Ground-state bootstrap of a ring of quartic oscillators

On the whole of ℝ⁴, with ħ = 1, H = ½(p_x² + p_y² + p_z² + p_w²) + V and
  V = (x⁴ + y⁴ + z⁴ + w⁴) + 0.5x²y² + 0.5(xw + yz + zw).
Bound the ground energy E₀ on both sides.

Bounds, including derived ones, are rounded outwards (lower ones down, upper ones up). Widths, growth factors and percentages come from the printed numbers, and keep two significant digits.

Expanded, V = x⁴ + 0.5x²y² + y⁴ + z⁴ + w⁴ + 0.5xw + 0.5yz + 0.5zw. The ground state is invariant under (x, y, z, w) → (−x, −y, −z, −w) and (x, y, z, w) → (y, x, w, z). The partial derivatives of V are
  V_x = 4x³ + xy² + 0.5w
  V_y = x²y + 4y³ + 0.5z
  V_z = 4z³ + 0.5y + 0.5w
  V_w = 4w³ + 0.5x + 0.5z
Stationarity, ⟨[H, O]⟩ = 0, gives
  O = xp_x: ⟨p_x²⟩ = 4⟨x⁴⟩ + ⟨x²y²⟩ + 0.5⟨xw⟩
  O = zp_z: ⟨p_z²⟩ = 4⟨z⁴⟩ + 0.5⟨yz⟩ + 0.5⟨zw⟩
  O = xp_z − zp_x: −4⟨x³z⟩ − ⟨xy²z⟩ + 4⟨xz³⟩ + 0.5⟨xy⟩ + 0.5⟨xw⟩ − 0.5⟨zw⟩ = 0
  O = xp_w − wp_x: −4⟨x³w⟩ − ⟨xy²w⟩ + 4⟨xw³⟩ + 0.5⟨x²⟩ + 0.5⟨xz⟩ − 0.5⟨w²⟩ = 0
  O = yp_z − zp_y: −⟨x²yz⟩ − 4⟨y³z⟩ + 4⟨yz³⟩ + 0.5⟨y²⟩ + 0.5⟨yw⟩ − 0.5⟨z²⟩ = 0
  O = yp_w − wp_y: −⟨x²yw⟩ − 4⟨y³w⟩ + 4⟨yw³⟩ + 0.5⟨xy⟩ + 0.5⟨yz⟩ − 0.5⟨zw⟩ = 0
So E₀ = ⟨ε⟩, with ε = 3x⁴ + 1.5x²y² + 3y⁴ + 3z⁴ + 3w⁴ + xw + yz + zw.

Every state has ⟨O†O⟩ ≥ 0, and the ground state also has ⟨O†[H, O]⟩ ≥ 0, as O cannot lower its energy. For O = ∂_x + W, with a polynomial W, these are ⟨P⟩ ≥ 0 and ⟨N⟩ ≥ 0, where
  P = xV_x + W² − W_x, N = ½V_xx − 2WV_x + 0.5|∇W|², and likewise in the other variables.

From below:
  O = ∂_x + 1.4x + 0.2w: P₁ = 4x⁴ + x²y² + 1.96x² + 1.06xw + 0.04w² − 1.4
  O = ∂_y + 1.4y + 0.2z: P₂ = x²y² + 4y⁴ + 1.96y² + 1.06yz + 0.04z² − 1.4
  O = ∂_z + 0.2y + 1.3z + 0.2w: P₃ = 4z⁴ + 0.04y² + 1.02yz + 0.08yw + 1.69z² + 1.02zw + 0.04w² − 1.3
  O = ∂_w + 0.2x + 0.2z + 1.3w: P₄ = 4w⁴ + 0.04x² + 0.08xz + 1.02xw + 0.04z² + 1.02zw + 1.69w² − 1.3
  ε − 0.5P₁ − 0.5P₂ − 0.5P₃ − 0.5P₄ = x⁴ + 0.5x²y² + y⁴ + z⁴ + w⁴ − x² − 0.04xz − 0.04xw − y² − 0.04yz − 0.04yw − 0.885z² − 0.02zw − 0.885w² + 2.7
This is 1.8 plus a sum of squares, whose exact Gram matrix has size 10.
Hence E₀ ≥ 1.8.

From above:
  O = ∂_x + 2.6x: N₅ = −20.8x⁴ − 5.2x²y² + 6x² − 2.6xw + 0.5y² + 3.38
  O = ∂_y + 2.6y: N₆ = −5.2x²y² − 20.8y⁴ + 0.5x² + 6y² − 2.6yz + 3.38
  O = ∂_z + 2.7z: N₇ = −21.6z⁴ − 2.7yz + 6z² − 2.7zw + 3.645
  O = ∂_w + 2.7w: N₈ = −21.6w⁴ − 2.7xw − 2.7zw + 6w² + 3.645
  −ε − 0.2N₅ − 0.2N₆ − 0.2N₇ − 0.2N₈ = 1.16x⁴ + 0.58x²y² + 1.16y⁴ + 1.32z⁴ + 1.32w⁴ − 1.3x² + 0.06xw − 1.3y² + 0.06yz − 1.2z² + 0.08zw − 1.2w² − 2.81
This equals −4.07 + vᵀGv, where the positive pivots of G's Gaussian elimination show that it is a sum of squares:
  v = (w², zw, z², yz, y², xw, x², 1), G = [1.32, 0, −0.05, 0, 0, 0, −0.04, −0.6; 0, 0.1, 0, 0, 0, 0, 0, 0.04; −0.05, 0, 1.32, 0, −0.04, 0, 0, −0.6; 0, 0, 0, 0.08, 0, 0, 0, 0.03; 0, 0, −0.04, 0, 1.16, 0, 0.29, −0.65; 0, 0, 0, 0, 0, 0.08, 0, 0.03; −0.04, 0, 0, 0, 0.29, 0, 1.16, −0.65; −0.6, 0.04, −0.6, 0.03, −0.65, 0.03, −0.65, 1.26], pivots ≈ 1.3, 0.10, 1.3, 0.080, 1.2, 0.080, 1.1, 0.037
Hence E₀ ≤ 4.07.

Give weight 1 to x, y, z and w and weight 2 to each momentum. Both conditions, for all O up to a total weight, and stationarity, for products of two such O, form a semidefinite program in the moments. Its least and greatest ⟨H⟩ bound E₀, and its duals are checked exactly. The width between the bounds is relative to the zero-point energy, E₀ − min V ≈ 2.83.

constraints | free moments | lower | upper | width | seconds
⟨V⟩ with position moments only | 25 | −0.1401 | none | — | 0.05
weight 2, without ⟨O†[H, O]⟩ ≥ 0 | 23 | 1.91 | none | — | 0.05
weight 2 (19 operators) | 23 | 1.91 | 3.89 | 0.70 | 0.07
weight 3 (55 operators) | 79 | 2.6859 | 2.787 | 0.036 | 0.6
weight 4 (140 operators) | 209 | 2.693784 | 2.6955 | 6.1×10⁻⁴ | 15

Trial states give E₀ ≤ 2.712 (Hartree product) and E₀ ≤ 2.693824 (15 oscillator states a variable). The bootstrap's upper bound passes the first at weight 4.

With constraints left out at weight 3, each bound's distance from the opposite end of the best interval, [2.693784, 2.693824], grows by the factor in brackets:

restriction | lower | upper
no O above weight 2 mixes variables | 2.659 (×4.4) | 2.81 (×1.2)
⟨O†O⟩ only without momenta | 0.75 (×250) | 3.86 (×13)
⟨O†[H, O]⟩ ≥ 0 only to weight 2, stationarity kept | 1.91 (×99) | 3.89 (×13)
⟨O†O⟩ only to weight 2 | 1.91 (×99) | 3.89 (×13)
no O of weight 3 acts on x or y | 2.32 (×47) | 3.30 (×6.5)

The same constraints bound other means. The further columns are uncertified.

mean of | certified at weight 3 | a loose optimum at weight 2, without ⟨O†[H, O]⟩ ≥ 0 | Hartree product state
x² | [0.269, 0.285] | 0.38 | 0.28
z² | [0.278, 0.298] | 0.42 | 0.29
xy | [−0.009, 0.009] | −0.0033 | 0 within 10⁻⁴
zw | [−0.036, −0.014] | −0.069 | 0 within 10⁻⁴
yw | [−0.007, 0.013] | 0.014 | 0 within 10⁻⁴
x⁴ | [0.2114, 0.2212] | 0.14 | 0.21
p_x² | [0.914, 0.947] | 0.68 | 0.92

The covariance of x and y is in [−0.009, 0.009], which leaves its sign open. A Gaussian with variances 0.27, 0.27, 0.28 and 0.28 gives E₀ ≤ 2.7631, above the best upper bound by 2.4% of the zero-point energy. The harmonic approximation min V + ½Σω, with min V ≈ −0.1401 and ω ≈ 1.139, 1.242, 1.601, 1.813, gives 2.7574, which is provably too high.